Onsager's lower bound for Te³⁶⁺

Te³⁶⁺ (sulfur-like tellurium) has 16 electrons and a fixed nucleus, with H = Σᵢ(−½∇ᵢ² − 52/rᵢ) + W (continuum, nonrelativistic, atomic units), where W sums 1/rᵢⱼ over 120 pairs. Bound its lowest energy E by replacing W with a one-electron potential.

Bounds are rounded outwards (lower ones down, upper ones up). Gaps and percentages come from the printed numbers.

The Hartree–Fock determinant [Ne] 3s² 3p⁴ ³P gives E ≤ −5559.4. Its repulsion, 707.2, is a spherical Hartree energy of 810.6 less X = 103.4 for exchange and self-interaction. Dropping W leaves hydrogenic shells with 2, 8 and 6 electrons, so E ≥ −52²(2/2 + 8/8 + 6/18) ≥ −6309.4.

Smear each electron into a unit cloud ∝ exp(−|x − xᵢ|²/s²). By Newton's theorem two clouds repel by at most 1/rᵢⱼ, and the 16 clouds minus any screening charge σ have positive Coulomb energy, a square that we drop. If σ is a sum of Gaussians with charges q and radii a,

W ≥ Σᵢu(rᵢ) − D,  u(r) = Σq erf(r/√(a² + s²))/r − 1/(√(2π)s),  D = ΣΣqq′/√(π(a² + a′²)).

The electrons are now independent, so E is at least the sum of the 16 lowest levels of −½∇² − 52/r + u, less D. One Gaussian, with q = 14.4, a = 0.12 and s = 0.05, makes u = 14.4 erf(r/√0.0169)/r − 1/(0.05√(2π)) and D = 14.4²/(0.12√(2π)) ≤ 689.38. Sturm counts bound the levels from below, per electron: 1s² −1237.61, 2s² −248.87, 2p⁶ −242.35, 3s² −101.65, 3p⁴ −98.28, so E ≥ −5023.48 − 689.38 ≥ −5712.9.

Mean radii run from 0.029 to 0.30, so let each electron take, at each r, the allowed s that makes u largest. Each row refits the parameters (the first four rows start from the later ones), and its gap is measured from −5559.4.

Gaussians in σ | total charge | allowed widths | E ≥ | gap | gap/X | seconds
1 | 14.4 | 0.05 | −5712.9 | 153.5 | 1.48 | 0.4
3 | 16 | 0.047 | −5698.1 | 138.7 | 1.34 | 0.4
3 | 16.01 | 0.034, 0.093 | −5667.7 | 108.3 | 1.05 | 0.4
3 | 16 | 0.026, 0.048, 0.11 | −5658.7 | 99.3 | 0.960 | 0.4
1 | 13.4 | all | −5677.9 | 118.5 | 1.15 | 0.3
2 | 15.4 | all | −5653.1 | 93.7 | 0.906 | 0.3
3 | 15.9 | all | −5650.6 | 91.2 | 0.882 | 0.9

Of the first row's gap, more Gaussians alone remove 9.6%, free widths alone 23%, and both 41%.

With the single width 0.047, (q, a) = (1.4, 0.051), (6.8, 0.089), (7.8, 0.24) gives D ≤ 712.50 and, per electron, the lower bounds 1s² −1229.82, 2s² −248.51, 2p⁶ −240.98, 3s² −99.36, 3p⁴ −96.08, so E ≥ −4985.58 − 712.50 ≥ −5698.1.

The last row's (q, a) = (1.9, 0.03), (6.7, 0.088), (7.3, 0.26) gives D ≤ 748.64 (the unrounded sum of self-energies near 48.0, 204, 81.8 and cross terms near 154, 59.8, 201). At a few radii, with one term for each Gaussian and the smeared electron's self-energy last, adding the terms as rounded:

r | best s | u(r) | screened charge 52 − ru
0.02 | 0.021 | 53 + 82 + 32 − 19 = 148 | 49.0
0.05 | 0.030 | 34.4 + 74.1 + 31.1 − 13.3 = 126.3 | 45.7
0.1 | 0.048 | 18.8 + 56.4 + 29.7 − 8.3 = 96.6 | 42.3
0.2 | 0.089 | 9.5 + 32.7 + 25.4 − 4.5 = 63.1 | 39.4
0.5 | 0.23 | 3.79 + 13.35 + 13.99 − 1.73 = 29.40 | 37.3

Its lowest levels, beside those of the bare nucleus:

subshell | electrons | −52²/2n² | level ≥ | running sum
1s | 2 | −1352 | −1210.84 | −2421.68
2s | 2 | −338 | −246.35 | −2914.38
2p | 6 | −338 | −237.86 | −4341.54
3s | 2 | −150 | −95.55 | −4532.64
3p | 4 | −150 | −92.33 | −4901.96

So E ≥ −4901.96 − 748.64 ≥ −5650.6, and the gap of 91.2 is 1.6% of the upper bound's size and 13% of the repulsion. Deleting each Gaussian in turn, without refitting, costs 43, 210 and 84.

Evaluating each step in the determinant splits the gap (uncertified):

source | first row | last row
smearing | 76.3 | 41.7
square: clouds about their spherical mean | 61.3 | 48.7
square: that mean minus σ | 13.6 | 0.1
the rest: orbital relaxation, mesh and rounding | 2.3 | 0.7

The hole energy, u minus the potential of σ, stands in for exchange. Per electron:

orbital | ⟨r⟩ | s there | exchange | hole energy | ratio
1s | 0.029 | 0.023 | −17.9 | −27.0 | 1.5
2s | 0.12 | 0.055 | −6.59 | −11.6 | 1.8
2p | 0.11 | 0.051 | −6.48 | −13.1 | 2.0
3s | 0.30 | 0.13 | −2.61 | −5.25 | 2.0
3p | 0.29 | 0.13 | −2.55 | −5.59 | 2.2

Summed over the determinant's electrons, hole energies overshoot exchange by 18, 50 and 17 in shells n = 1, 2 and 3. The gap is 1.0 times the 3p orbital's binding energy, 90.4.